Bounds on the strength of the ¹A₁ → ¹B₂ line of 4-cyanopyridine

4-Cyanopyridine, C₆H₄N₂, is the planar ring N–CH–CH–C(CN)–CH–CH, numbered 1 to 6 in that order, with C7–N8 on C4. The ring atoms lie on a circle in the yz plane, with z pointing from its centre to N1 and numbers increasing from +z towards +y, and outside bonds are radial. Its bonds, and their symmetric copies, are N1–C2 = 1.33, C2–C3 = 1.40, C3–C4 = 1.41, C4–C7 = 1.44, C7–N8 = 1.16 and C–H = 1.09 Å. Ĥ is the Coulomb Hamiltonian of 8 π electrons (46 more are frozen) in 8 orbitals: π₁² π₂² π₃² π₄² of Hartree–Fock (RHF) in cc-pVDZ, and the 4 virtual π combinations closest to the STO-3G space. Its rounded integrals define a finite-basis problem, not the continuum one. Energies are in mEh, with totals counted from E(RHF) = −338.448 Eh. The Fock levels are π₁ −576 (18% each on C4 and N1), π₂ −507 (35% on C7), π₃ −393 (28% on C4), π₄ −372 (26% each on C3 and C5), π₅ 141 (25% on C4), π₆ 198 (26% each on C2 and C6), π₇ 332 (31% on C7) and π₈ 450 (23% on C4). Percentages are uncertified weights of orbitals on atoms and, below, of vectors in excitations i → a of the RHF determinant (only the largest are listed). The active orbitals are then relaxed to minimize the mean energy of the two states below (CASSCF), and keep their names.

ψ₀ is the lowest of 924 ¹A₁ states and ψ₁ the lowest of 840 ¹B₂ states (in C₂v), ω above it. Bound T = |⟨ψ₁|Σy|ψ₀⟩|, with the sum over electrons, in bohr, and this component's oscillator strength f = ⅔ωT² (ω in Eh), given sharp floors under the next level of each symmetry. The trial pairs φ₀, φ₁ start from the determinant with RHF's occupations and its best combination of single excitations (rank 0/1), and are improved by configuration interaction up to the given excitation ranks. Bounds are rounded outwards. Widths are taken from the printed bounds; other table entries, intermediate steps and diagnostics use unrounded values.

As an exception, the bounds on f come from the printed ones on T and ω. The sines s₀ and s₁ and the margin e are rounded up, and the percentage after “at least” down.

ψ₁ is 46% π₄ → π₅ and 26% π₃ → π₆. The second levels, rounded down and proved by untimed Cholesky factorizations, are β = 184 for ¹A₁ (19% π₃² → π₅²) and 199 for ¹B₂ (20% π₄² → π₅ π₆). Filling the highest eigenvalues of y in these orbitals, 2.35, 2.25, 0 and 0, with 8 electrons gives ‖Σy‖ ≤ 9.3.

A trial state with mean energy E and spread σ is within an angle tan θ ≤ σ/(β − E) of its target; call the resulting sines s₀ and s₁. Let t = |⟨φ₁|Σy|φ₀⟩|, and let Δ_j = √(‖Σy φ_j‖² − t²) be the size of whatever else the operator makes of φ_j. Splitting each ψ along and across its φ, Cauchy–Schwarz puts T within e = s₁Δ₀ + s₀Δ₁ + s₀s₁‖Σy‖ of t cos θ₀ cos θ₁.

At rank 5/6, tan θ₀ ≤ 24.67/(184 + 103.80) and tan θ₁ ≤ 5.767/(199 − 73.18), so s₀ = 0.0855 and s₁ = 0.0458. There t = 0.3816, Δ₀ = 2.10 (41% π₃ → π₆ and 28% π₄ → π₅) and Δ₁ = 1.78 (21% π₄² → π₅² and 16% π₁ → π₅). So e = 0.0458×2.10 + 0.0855×1.78 + 0.0855×0.0458×9.3 < 0.286, and T lies between 0.9953×0.3816 − e and 0.3816 + e, in [0.09, 0.67]. Temple's corrections σ²/(β − E) are 2.12 and 0.264, which put ω in [176.7, 179.1] about E₁ − E₀ = 176.97.
trial pair | dimensions | ms | t | Δ₀ | Δ₁ | s₀ | s₁ | T | ω | f
rank 0/1 | 1/6 | 0.4 | 0.7065 | 2.70 | 2.77 | no bound, as E > β | – | – | – | –
rank 2/3 | 87/270 | 5 | 0.4186 | 2.23 | 1.89 | 0.385 | 0.764 | [0, 5.6] | [23, 229] | [0, 4.8]
rank 3/4 | 299/570 | 28 | 0.3969 | 2.20 | 1.80 | 0.367 | 0.419 | [0, 3.5] | [143, 214] | [0, 1.8]
rank 4/5 | 625/774 | 82 | 0.3824 | 2.11 | 1.79 | 0.0976 | 0.192 | [0, 1.2] | [172.3, 179.9] | [0, 0.18]
rank 5/6 | 837/834 | 140 | 0.3816 | 2.10 | 1.78 | 0.0855 | 0.0458 | [0.09, 0.67] | [176.7, 179.1] | [0, 0.054]
rank 6/7 | 913/840 | 190 | 0.3810 | 2.10 | 1.78 | 0.00957 | <10⁻⁷ | [0.363, 0.399] | [177.240, 177.267] | [0.0155, 0.0189]

At rank 5/6, 53% of e comes from the lower state's angle alone; the upper state is 126 below its β, and the lower one 288. At rank 6/7, where one trial state is all but exact, T's interval, of first order in the errors, is 9.4% of its middle wide, while ω's, of second order, is 0.015%. This space has no diffuse or outer correlating orbitals, so the real line can lie far from the model's. The starting pair gives f = 0.0780, at least 312% too high.